Free energy of a spin-1 Heisenberg cluster of six sites

Quantum spins a, b, c, d, e, f of size 1 have H = ΣJ S·S′ = a·b + c·d − (b·e + b·f + c·e + c·f + e·f). With ħ and Boltzmann's constant 1, bound F = −T ln Z at T = 2.

Bounds are rounded outwards (lower ones down, upper ones up), and the gaps between them come from the printed numbers.

There are 3⁶ = 729 states. With X = S(S + 1) = 2, the means mₙ of Hⁿ over them are m₁ = 0, m₂ = ΣJ²XX′/3 = (2×2² + 5×2²)/3 = 28/3 and, with two triangles, bef and cef, m₃ = (2/3)ΣΠ(JX) − ΣJ³XX′/6 = (2/3)(−2×8) − (−12)/6 = −26/3. Exact integer traces give the next ones as 2024/9, −14210/27, 210824/27, −2361254/81.

Adding angular momenta, a·b ≥ −2, −e·(b + c + f) ≥ −3, −f·(b + c) ≥ −2 and c·d ≥ −2, so H ≥ −9. Likewise a·b ≤ 1, −(b·e + b·f + e·f) ≤ 3, c·d ≤ 1 and −c·(e + f) ≤ 3, so H ≤ 8.

Z/729 is the mean over the spectrum of φ(x) = exp(−(1/2)x), whose derivatives alternate in sign. A Gauss, Radau or Lobatto rule replaces the spectrum by a few weighted nodes with the same first K moments. It fixes none, one or both of those two ends as nodes, and the others are the roots of an orthogonal polynomial. By Hermite's remainder it overestimates Z if it has a node at −9, and otherwise underestimates it.
K = 2: Radau gives (28/271) φ(−9) + (243/271) φ(28/27) ≈ 9.301 + 0.534, so F ≥ −17.756.
   Radau gives (48/55) φ(−7/6) + (7/55) φ(8) ≈ 1.564 + 0.002, so F ≤ −14.080.
K = 3: Lobatto gives 0.060517 φ(−9) + 0.87024 φ(−1/94) + 0.06924 φ(8) ≈ 5.4476 + 0.8749 + 0.0013, so F ≥ −16.872.
   Gauss, from the roots of 42x² + 39x − 392, gives 0.4249 φ(−3.554) + 0.5751 φ(2.626) ≈ 2.512 + 0.155, so F ≤ −15.145.
K = 4: Radau, from the roots of 7977x² − 8355x − 58106, gives 0.02465 φ(−9) + 0.5402 φ(−2.226) + 0.4351 φ(3.273) ≈ 2.219 + 1.644 + 0.085, so F ≥ −15.930.
   Radau, from the roots of 3912x² + 10638x − 28339, gives 0.30254 φ(−4.3751) + 0.6708 φ(1.656) + 0.02661 φ(8) ≈ 2.697 + 0.293 + 0.0005, so F ≤ −15.374.
K = 5: Lobatto, from the roots of 578373x² + 403217x − 4202246, gives 0.016307 φ(−9) + 0.41785 φ(−3.0665) + 0.55031 φ(2.3694) + 0.015529 φ(8) ≈ 1.468 + 1.936 + 0.168 + 0.0003, so F ≥ −15.730.
   Gauss, from the roots of 73557x³ + 134142x² − 1647813x − 614498, gives 0.15523 φ(−5.5738) + 0.58289 φ(−0.36427) + 0.2619 φ(4.114) ≈ 2.5195 + 0.6993 + 0.0335, so F ≤ −15.542.
K = 6: Radau, from the roots of x³ − 0.54456303x² − 19.921421x + 8.8964581, gives 0.0082965 φ(−9) + 0.2366177 φ(−4.419068) + 0.562612 φ(0.445591) + 0.19247 φ(4.5180) ≈ 0.74683 + 2.15593 + 0.45025 + 0.02010, so F ≥ −15.616.
   Radau, from the roots of x³ + 3.866725x² − 16.84606x − 23.15434, gives 0.114077 φ(−6.02492) + 0.510423 φ(−1.15866) + 0.36840 φ(3.3169) + 0.007096 φ(8) ≈ 2.32003 + 0.91102 + 0.07016 + 0.00013, so F ≤ −15.572.

Twenty traces took 0.3 s. Gaps are relative to −T ln 729 − F, which is 2.41 at the last row's midpoint, and K = 11 is skipped.
K | F ≥ | F ≤ | gap
6 | −15.616 | −15.572 | 1.8%
7 | −15.599 | −15.587 | 0.50%
8 | −15.5912 | −15.5891 | 0.087%
9 | −15.59035 | −15.58992 | 0.018%
10 | −15.590064 | −15.590003 | 0.0025%
12 | −15.5900309 | −15.5900296 | 5.4×10⁻⁵%
For the lower bound at K = 6, the floor −7.93 from a certified diagonalization gives −15.604.

The susceptibility has χT = tr M²e^(−H/T)/Z, with M = ΣSᶻ. The same rules bound that trace, on the spectrum weighted by M², and it is divided by the opposite bound on Z. The mean of M² over all states is ΣX/3 = 4, that of M²H is (2/9)ΣJXX′ = −8/3, and higher powers of H give 1052/27, −2200/27, 73940/81, −738488/243. With K = 12:
T | F ≥ | F ≤ | χT ≥ | χT ≤
8 | −53.336 | −53.335 | 4.335 | 4.336
4 | −27.592 | −27.591 | 4.624 | 4.625
2 | −15.591 | −15.590 | 4.826 | 4.827
1 | −10.692 | −10.690 | 4.095 | 4.102
1/2 | −9.00 | −8.93 | 2.49 | 3.24